Is Seidl's plan optimal for four electrons with a softened Coulomb repulsion?

On a continuous line, the unit cells from x = 0 to 7 have constant densities ρ = A 0.35, B 0.35, C 0.35, D 0.4, E 0.65, F 0.95, G 0.95. Pairs at distance d repel with w = 1/√(d² + 4). V is the least mean repulsion of any plan, a joint distribution of the 4 positions with density ρ.

Bounds on V are rounded outwards (lower ones down, upper ones up), and percentages come from the printed numbers. Numbers after “at least” are rounded down, and those after “within” up, as is the constant κ.

With ∫xρ = 17.3 and ∫x²ρ ≈ 90.333, the mean d² of a pair is at most (2/3)(90.333 − 299.29/4) ≈ 10.34, which would need a fixed centre of mass. As w is falling and convex in d², V ≥ 1.584.

The running totals of ρ are 0.35, 0.7, 1.05, 1.45, 2.1, 3.05, 4. Seidl's plan puts particles where they reach t, t + 1, t + 2 and t + 3, for t uniform in (0, 1), moving linearly through
t | positions | repulsion, at the unrounded positions
0 | 0, 2.86, 4.85, 5.95 | 1.701
0.05 | 0.14, 3, 4.92, 6 | 1.719
0.1 | 0.29, 3.13, 5, 6.05 | 1.736
0.35 | 1, 3.75, 5.26, 6.32 | 1.831
0.45 | 1.29, 4, 5.37, 6.42 | 1.872
0.7 | 2, 4.38, 5.63, 6.68 | 1.954
1 | 2.86, 4.85, 5.95, 7 | 2.064
Integrating over t gives V ≤ 1.883083. The plan would be optimal if w were convex in d, but w is concave below d ≈ 1.41. The tangent at d = 2.55 stays under w down to 0, and using it on that stretch makes w convex and gives V ≥ 1.846155. The two differ because neighbours come within 1.06.

A plan on cell centres becomes a continuous one, with the same distances, when all particles slide together across their cells. This one gives V ≤ 1.899:
probability | cells | d | repulsion, rounded
0.05 | ACFF | 2, 5, 5, 3, 3, 0 | 0.354 + 0.186 + 0.186 + 0.277 + 0.277 + 0.500 = 1.780
0.3 | ADFG | 3, 5, 6, 2, 3, 1 | 0.277 + 0.186 + 0.158 + 0.354 + 0.277 + 0.447 = 1.699
0.1 | BDFG | 2, 4, 5, 2, 3, 1 | 0.354 + 0.224 + 0.186 + 0.354 + 0.277 + 0.447 = 1.842
0.1 | BEEG | 3, 3, 5, 0, 2, 2 | 0.277 + 0.277 + 0.186 + 0.500 + 0.354 + 0.354 = 1.948
0.15 | BEFG | 3, 4, 5, 1, 2, 1 | 0.277 + 0.224 + 0.186 + 0.447 + 0.354 + 0.447 = 1.935
0.3 | CEFG | 2, 3, 4, 1, 2, 1 | 0.354 + 0.277 + 0.224 + 0.447 + 0.354 + 0.447 = 2.103

For a lower bound, take any plan and round each coordinate up or down at random, independently and without bias, to a mesh of spacing h. That adds a variance of h²/6 on average, so if w″ ≤ κ the repulsion rises by at most κh²/6 for each pair, or κh² in all. Here w″ peaks at d² = 6, and κ = 0.0253 suffices. Whatever the plan, each cell's weight goes equally to its ends, giving node occupations m. So for any potential u on the nodes, the rounded plan costs at least the mesh bound, Σmu + min(repulsion − Σu), minimized over all their configurations. For h = 1, with an optimal u rounded:
x = 0, 1, 2, 3, 4, 5, 6, 7: m = 0.175, 0.35, 0.35, 0.375, 0.525, 0.8, 0.95, 0.475; u = 0, 0.121, 0.273, 0.461, 0.548, 0.606, 0.555, 0.385
Rounded down, Σmu is 1.7934 and the minimum is 0.0768, with particles at 1, 4, 6 and 6.

Finer meshes, with upper bounds from sliding plans across cells of side h (the best of which stands for V in gap/V), give
h | nodes | mesh bound | κh², rounded up | V ≥ | V ≤ | gap/V | time
1 | 8 | 1.870 | 0.026 | 1.844 | 1.899 | 2.9% | 0.01 s
1/2 | 15 | 1.8775 | 0.0064 | 1.8711 | 1.8860 | 0.79% | 0.02 s
1/4 | 29 | 1.8791 | 0.0016 | 1.8775 | 1.8816 | 0.22% | 0.07 s
1/8 | 57 | 1.87989 | 0.00040 | 1.87949 | 1.88038 | 0.047% | 0.6 s
1/16 | 113 | 1.880009 | 0.000099 | 1.879910 | 1.880152 | 0.013% | 5 s

In the finest mesh plan, particles can coincide, and the centre of mass has variance 0.18, against 0.25 in Seidl's. A particle's mean distance to its nearest neighbour, by its cell, is (uncertified)
cell | A | B | C | D | E | F | G
Seidl's plan | 2.81 | 2.60 | 2.15 | 1.66 | 1.21 | 1.05 | 1.05
mesh plan | 2.81 | 2.66 | 2.12 | 1.94 | 0.88 | 0.84 | 1.11

The best of these bounds are 1.879910 ≤ V ≤ 1.880152, so Seidl's plan is too high by at least 0.15%. Changing the range in w = 1/√(d² + s), and taking the better of the mesh h = 1/8 and the bounds from Seidl's plan:
s | V ≥ | V ≤ | Seidl's plan | which is
0.25 | 2.7664 | 2.7665 | 2.7665 | optimal, as the tangent at d = 0.64 leaves w unchanged at all its distances
1 | 2.4478 | 2.4508 | 2.4508 | within 0.13%, but not proved optimal
9 | 1.4909 | 1.4913 | 1.4977 | too high by at least 0.42%
36 | 0.89563 | 0.89573 | 0.89961 | too high by at least 0.43%